Second-order perturbation theory made rigorous: a lower bound on the ²D° energy of I⁴⁸⁺

In I⁴⁸⁺, N = 5 electrons move around a fixed nucleus of charge Z = 53. In atomic units their nonrelativistic Hamiltonian is H = Σ h_i + Σ 1/r_ij, with h = −½∇² − Z/r and the second sum over the 10 pairs. We bound E, the lowest energy with total spin S = 1/2, orbital angular momentum L = 2 and odd parity, in the continuum and not just in a basis set. H conserves those and the z components of S and L, so we fix them all. States and levels of H always mean those of this sector. Working is shown rounded, but the final bounds have been verified in interval arithmetic from the exact integrals. Bounds on E are rounded outwards, and the windows between them come from the printed numbers. Some other working uses unrounded values, so its last digits may not match, and a number printed as zero may only be small.

Shells and pairs
The levels of h are −Z²/2n², which is −1404.5 for the K shell (1s) and −351.125 for the L shell (2s and 2p). Call everything orthogonal to them external, or X. There h ≥ −Z²/18 = −156.1. The lowest occupation of the shells is K²L³, with a one-electron energy of −(11/8)Z² = −3862.375. Its only ²D° term comes from the configuration 1s² 2p³. Call it Φ. Here are the hydrogenic pair states ψ, with the mean number of pairs that Φ has in each. The last column is the squared norm of the part of ψ/r₁₂ in which both electrons are external.
pair | number | ⟨r₁₂⟩ | ⟨1/r₁₂⟩ | both external
1s² ¹S | 1 | 0.04127 | 33.12 | 538
1s2s ¹S | 0 | 0.1164 | 12.29 | –
1s2s ³S | 0 | 0.1181 | 9.960 | –
1s2p ¹P° | 3/2 | 0.09638 | 13.77 | 53.0
1s2p ³P° | 9/2 | 0.1015 | 11.96 | 12.3
2s² ¹S | 0 | 0.1597 | 7.971 | –
2s2p ¹P° | 0 | 0.1269 | 10.14 | –
2s2p ³P° | 0 | 0.1680 | 7.039 | –
2p² ¹S | 0 | 0.1289 | 11.49 | –
2p² ³P | 3/2 | 0.1362 | 8.695 | 10.1
2p² ¹D | 3/2 | 0.1333 | 9.813 | 36.1
The pairs 2s² ¹S and 2p² ¹S have the same symmetry. The element between them is 0.03562 for r₁₂.

The upper bound
Summed over the pairs, the repulsion is 33.12 + (3/2)·13.77 + (9/2)·11.96 + (3/2)·8.695 + (3/2)·9.813 = 135.4, so the hydrogenic state has the energy −3727.0. With Z − q in place of Z in its orbitals, it has −(11/8)(Z² − q²) + 2.554(Z − q). That is least at q = 0.929, and gives E ≤ −3728.1. Hydrogenic orbitals with the separate charges 52.6 for 1s and 50.7 for 2p give E ≤ −3729.1.

Floors under the other states
Bazley's inequality says that 1/r₁₂ ≥ Π(Π r₁₂ Π)⁻¹Π for any projector Π on pair states. For each pair we may choose Π according to where the other electrons are, since that commutes with everything that acts on the pair. Take Π to project on the KK, KL or LL pair states, whichever makes the number of K electrons 2. The resulting Hamiltonian conserves the occupation of the shells. With two K electrons, each pair within the K and L shells keeps a repulsion of 1/⟨r₁₂⟩. The exception is 2s² ¹S with 2p² ¹S, whose 2 × 2 matrix has to be inverted. That gives them 6.672 and 8.267, with −1.844 between them. All other pairs keep nothing.

In K²L²X, the K and L electrons must have spin 0 or 1. Of such terms, 1s² 2s² with 1s² 2p² ¹S keeps the least repulsion, 24.23 + 8.589 + 3·8.464 + 6.672 = 64.9 in 1s² 2s², likewise 72.4 in 1s² 2p², and −1.8 between them. The lower eigenvalue of that matrix is 64.5. In the same way, each other occupation that occurs in the sector has a floor under its energy.
occupation | one-electron energy ≥ | lowest term | repulsion kept | floor
K²L²X | −3667.3 | 1s² 2s² with 1s² 2p² ¹S | 64.5 | −3602.8
K²LX² | −3472.2 | 1s² 2s ²S | 41.2 | −3431.0
KL⁴ | −2809.0 | – | 0 | −2809.0
KL³X | −2613.9 | – | 0 | −2613.9
KL²X² | −2418.9 | – | 0 | −2418.9
L⁵ | −1755.6 | – | 0 | −1755.6
L⁴X | −1560.6 | – | 0 | −1560.6
L³X² | −1365.5 | – | 0 | −1365.5
Of the remaining occupations that symmetry doesn't rule out, K²X³ has the lowest floor, −3252.9.
Φ itself keeps a repulsion of 106.4, for an energy of −3756.0. So far, then, E ≥ −3756.0.

Treating Φ exactly
We needn't give up any repulsion in Φ. Let μ = ⟨Φ|H|Φ⟩ = −3727.0, and let R = (H − μ)Φ be the residual. Divide the states orthogonal to Φ into parts, such that H is at least the operator that equals μ + g_c on part c, and let w_c be the squared norm of R in that part. For a state aΦ + Σ χ_c, completing the square in each χ_c gives
⟨H − μ + x⟩ ≥ x|a|² + Σ [2 Re(a⟨χ_c|R⟩) + (x + g_c)|χ_c|²] ≥ [x − Σ w_c/(x + g_c)]|a|².
So E ≥ μ − x whenever every x + g_c is positive and x ≥ Σ w_c/(x + g_c). This is the Feshbach–Schur, or Löwdin, bound. Each gap g_c is a floor less μ.

Since Φ is an eigenstate of Σ h_i, R is just the part of (Σ 1/r_ij)Φ that is orthogonal to Φ. Its weight in KL²X² is (3/2)·53.0 + (9/2)·12.3 = 135. Its weight in K²L²X can be estimated from the spherical mean Y(r) of the potential that an outer electron feels from the others. The external part of Y times its orbital has a squared norm of ⟨Y²⟩ less the part within K and L, which is 2295 − 2024 = 270 for 2p. That adds up to 811 over the outer electrons, and with exchange and the other moves it is 674. Its whole squared norm is the variance σ² = 1785, and the lowest gap is g = 124.1. Temple's inequality would give x = σ²/g = 14.4. Our inequality with a single part needs x(x + 124.1) = 1785, or x = 13.0. But not all of R lies at the lowest floor. With one part for each occupation, x = 6.1:
part | weight w | gap g | w/(x + g)
K²L²X | 674 | 124.1 | 5.2
K²LX² | 69.3 | 296.0 | 0.2
KL⁴ | 102 | 918.0 | 0.1
KL³X | 241 | 1113 | 0.2
KL²X² | 135 | 1308 | 0.1
L⁵ | 1.35 | 1971 | 0.0
L⁴X | 24.4 | 2166 | 0.0
L³X² | 538 | 2362 | 0.2

Step 1
We can divide a part further by the hydrogenic shell n of its external electrons, counting the continuum as n = ∞. Beyond shell n, each has h ≥ −Z²/2(n + 1)². At each step we try separating the next shell wherever we can, as far as n = 4 for one external electron and n = 3 for two.

Fixing the angular momentum l of a lone external electron fixes the parity of the others and limits their L, which can rule out their lowest term. In each part of K²L²X that isn't yet divided by l, we try separating the l with the most weight among those that would raise the floor.

The Hamiltonian H′ behind the floors discards D = H − H′ ≥ 0, whose mean in Φ is Δ = 135.4 − 106.4 = 29.0. With P = |Φ⟩⟨Φ|, our bound amounts to dropping (1 − P)D(1 − P). If we drop (1 − τP)D(1 − τP) instead, R is multiplied by τ, and Φ loses (1 − τ)²Δ. Writing s = Σ w_c/(x + g_c), the condition becomes x ≥ (1 − τ)²Δ + τ²s, which at the best τ is x ≥ sΔ/(s + Δ).

Of the seven divisions that we try, we list the best two.
try | x falls by
separate n = 3 in K²L²X | 1.2
separate l = 1 in K²L²X | 0.2
use the discarded repulsion | 1.0
So we separate n = 3 in K²L²X. Then x = 4.9, with:
part | weight w | gap g | w/(x + g)
K²L²X with n = 3 for X | 220 | 124.1 | 1.7
K²L²X with n ≥ 4 for X | 454 | 192.4 | 2.3

Step 2
The floors don't need any repulsion in Φ. So where Π would put a pair's electron back in the L shell to make K²L³, we can instead project on pairs with that electron in shell n = 3. The largest eigenvalue of r₁₂ is under 13.62/Z with a K partner and 16.81/Z with an L partner, so that shell's floor in K²L²X rises by 53(2/13.62 + 2/16.81) = 14.1. But Φ then keeps only its KK repulsion, so Δ grows to 111.2.

Of the eight divisions that we try, we list the best one.
try | x falls by
separate n = 4 in K²L²X | 0.3
let the n = 3 electron of K²L²X feel the repulsion | 0.2
use the discarded repulsion | 0.7
So we use the discarded repulsion. Then x = 4.2, with s = 4.9.

Step 3
Of the eight divisions that we try, we list the best three.
try | x falls by
separate l = 1 in K²L²X with n = 3 for X | 0.1
separate n = 4 in K²L²X | 0.2
separate l = 1 in K²L²X with n ≥ 4 for X | 0.1
let the n = 3 electron of K²L²X feel the repulsion | −0.3
We keep a try only if it lowers x by at least 0.2, before rounding. Here none does, so we stop.

The proof
Take x = 4.3. The lowest gap of any state is 124.1, so every x + g_c is positive, and Σ w_c/(x + g_c) = 220.49/128.44 + 453.61/196.72 + 69.303/300.28 + 102.19/922.29 + 241.02/1117.4 + 134.96/1312.4 + 1.3531/1975.7 + 24.394/2170.7 + 538.16/2365.8 = 4.92. With Δ = 29.01, that makes sΔ/(s + Δ) = 4.21 ≤ x. So E ≥ μ − 4.3, with μ ≥ −3727.0.

Result
−3731.3 ≤ E ≤ −3729.1. The window of 2.2 is 1.6% of the hydrogenic state's repulsion, where Bazley's inequality alone left 26.9. For comparison, we try the hydrogenic states of six other terms, each at its best q. Five come out below our window, and the highest of those is 1s² 2s 2p² ²P. It has a repulsion of 2.477Z, so with q = 0.901 its energy is at most −3732.1. That proves that the lowest ²D° state lies at least 0.8 above the lowest ²P state.